Weighted Anderson clusters for the spin-½ Heisenberg cross-coupled ladder

Each cell n ∈ ℤ has spins aₙ and bₙ of length ½ (ħ = 1), and

H = Σₙ [−aₙ·aₙ₊₁ − bₙ·bₙ₊₁ + aₙ·bₙ + 0.5 (aₙ·bₙ₊₁ + bₙ·aₙ₊₁)].

Bound the ground-state energy per cell, e, by sharing each coupling among its copies in a finite cluster, equally and then optimally.

Gaps and percentage ranges come from the printed, rounded bounds, and the ranges are rounded outwards (lower ends down, upper ends up).

If the translates of K add up to H, then e is at least K's lowest level. All bounds are verified and rounded outwards. On the consecutive sites a₁, b₁, a₂, b₂ (written a₁…b₂), equal shares give

K = −a₁·a₂ − b₁·b₂ + (1/2) (a₁·b₁ + a₂·b₂ + a₁·b₂ + b₁·a₂).

For total spin 0, with a₁ + b₁ of length 0 or 1, the matrix is [[−3/4, 3√3/4], [3√3/4, 3/4]]. The sectors of K begin at −1.5 for total spin 0 (2 multiplets), −1 for 1 (3) and 0 for 2 (1). So e ≥ −1.5.

On a₁…a₃, equal shares give

K = −(1/2) (a₁·a₂ + a₂·a₃) − b₁·b₂ + (1/2) (a₁·b₁ + a₂·b₂ + a₁·b₂) + (1/4) (b₁·a₂ + b₂·a₃).

The sectors of K begin at −1.376 for total spin ½ (5 multiplets), −0.917 for 3/2 (4) and 0 for 5/2 (1). So e ≥ −1.376.

The lowest multiplet has ⟨a₁·a₂⟩ = 0.244 and ⟨a₂·a₃⟩ = 0.225; ⟨a₁·b₁⟩ = −0.52 and ⟨a₂·b₂⟩ = −0.47; ⟨b₁·a₂⟩ = −0.41 and ⟨b₂·a₃⟩ = −0.31. To first order, moving part of a positive coupling to a copy with a higher mean, or of a negative coupling to a copy with a lower mean, raises the level. Optimizing and rounding gives

K = −0.5 a₁·a₂ − 0.5 a₂·a₃ − b₁·b₂ + 0.25 a₁·b₁ + 0.75 a₂·b₂ + 0.5 a₁·b₂ + 0.5 b₂·a₃.

The sectors of K begin at −1.3535 for total spin ½, −0.998 for 3/2 and 0 for 5/2. So e ≥ −1.354. This cluster's −1.352 in the table below uses the shares before rounding.

Matrix-product states of bond dimension χ give e ≤ −1.147 (χ = 2), −1.231 (χ = 4), −1.258 (χ = 8), −1.259 (χ = 16) and −1.2591 (χ = 32 to 48). For 12 of the 21 clusters tried, picked by their results, the table has the lower bound with equal shares, that level's total spin, and the bound with optimized shares. A gap is the distance to −1.2591 as a fraction of |e| ≈ 1.2591.

cluster | spins | states | equal shares | total spin | gap | optimized | gap | time
a₁…b₂ | 4 | 16 | −1.5 | 0 | 19% | −1.5 | 19% | 0.01 s
a₁…a₃ | 5 | 32 | −1.376 | ½ | 9.3% | −1.352 | 7.4% | 0.03 s
b₁…a₄ | 6 | 64 | −1.354 | 0 | 7.5% | −1.352 | 7.4% | 0.02 s
a₁…a₄ | 7 | 128 | −1.327 | ½ | 5.4% | −1.306 | 3.7% | 0.06 s
a₁…b₄ | 8 | 256 | −1.345 | 0 | 6.8% | −1.305 | 3.6% | 0.2 s
a₁…a₅ | 9 | 512 | −1.308 | ½ | 3.9% | −1.285 | 2.1% | 0.4 s
a₁…b₅ | 10 | 1024 | −1.325 | 0 | 5.2% | −1.285 | 2.1% | 2 s
b₁…a₆ | 10 | 1024 | −1.295 | 0 | 2.9% | −1.285 | 2.1% | 3 s
a₁…a₆ | 11 | 2048 | −1.298 | ½ | 3.1% | −1.275 | 1.3% | 3 s
a₁…b₆ | 12 | 4096 | −1.312 | 0 | 4.2% | −1.274 (unconverged) | 1.2% | 11 s
b₁…b₇ | 13 | 8192 | −1.291 | ½ | 2.5% | −1.2692 (unconverged) | 0.80% | 12 s
b₁…a₈ | 14 | 16384 | −1.279 | 0 | 1.6% | −1.271 (unconverged) | 0.95% | 23 s

So −1.2692 ≤ e ≤ −1.2591. The lower bound comes from the row b₁…b₇, by a separate certificate that is not printed. Optimized, a₁…a₆ already beats the −1.279 of 14 spins with equal shares. On a₁…a₆ optimizing gains 0.023. With the rest kept equal, reweighting aₙ·aₙ₊₁ and bₙ·bₙ₊₁ alone recovers 6% of the unrounded gain; aₙ·bₙ alone, 46%; aₙ·bₙ₊₁ and bₙ·aₙ₊₁ alone, 6% (separate gains need not add up).

On a₁…a₆, the rounded shares below, listed from left to right, prove e ≥ −1.275. At the optimum, some state of the lowest level gives all copies of a term one mean. The means are uncertified.

term | copies' means at equal shares | new shares | common mean at the optimum | trial state
aₙ·aₙ₊₁ | 0.23, 0.22, 0.22, 0.23, 0.23 | −0.37, −0.35, 0, −0.03, −0.25 | 0.227 | 0.218
bₙ·bₙ₊₁ | 0.23, 0.22, 0.22, 0.23 | 0.04, −0.06, −0.59, −0.39 | 0.227 | 0.218
aₙ·bₙ | −0.58, −0.48, −0.48, −0.47, −0.49 | 0, 0.19, 0.36, 0.33, 0.12 | −0.494 | −0.507
aₙ·bₙ₊₁ | −0.37, −0.33, −0.33, −0.34 | −0.03, 0.25, 0.24, 0.04 | −0.330 | −0.315
bₙ·aₙ₊₁ | −0.36, −0.32, −0.32, −0.34, −0.35 | 0.08, 0.08, 0.12, 0.2, 0.02 | −0.326 | −0.315

The classical energy is −1, so fluctuations deepen it by 25.9 to 27.0%. Linear spin-wave theory gives −1.2023, above [−1.2692, −1.2591].

With coupling J on aₙ·bₙ₊₁ and bₙ·aₙ₊₁, the cluster a₁…a₃ has these rounded best shares. The upper bounds use χ ≤ 16.

J | equal-share bound | shares of aₙ·aₙ₊₁ | aₙ·bₙ | bₙ·aₙ₊₁ | e ≥ | e ≤
0.25 | −1.189 | −0.7, −0.3 | 0.2, 0.8 | −0.1, 0.35 | −1.174 | −1.109
0.75 | −1.584 | −0.25, −0.75 | 0, 1 | 0, 0.75 | −1.548 | −1.422
1 | −1.807 | −0.5, −0.5 | 0, 1 | 0, 1 | −1.75 | −1.596
1.5 | −2.287 | −0.75, −0.25 | −0.25, 1.25 | 0, 1.5 | −2.179 | −1.964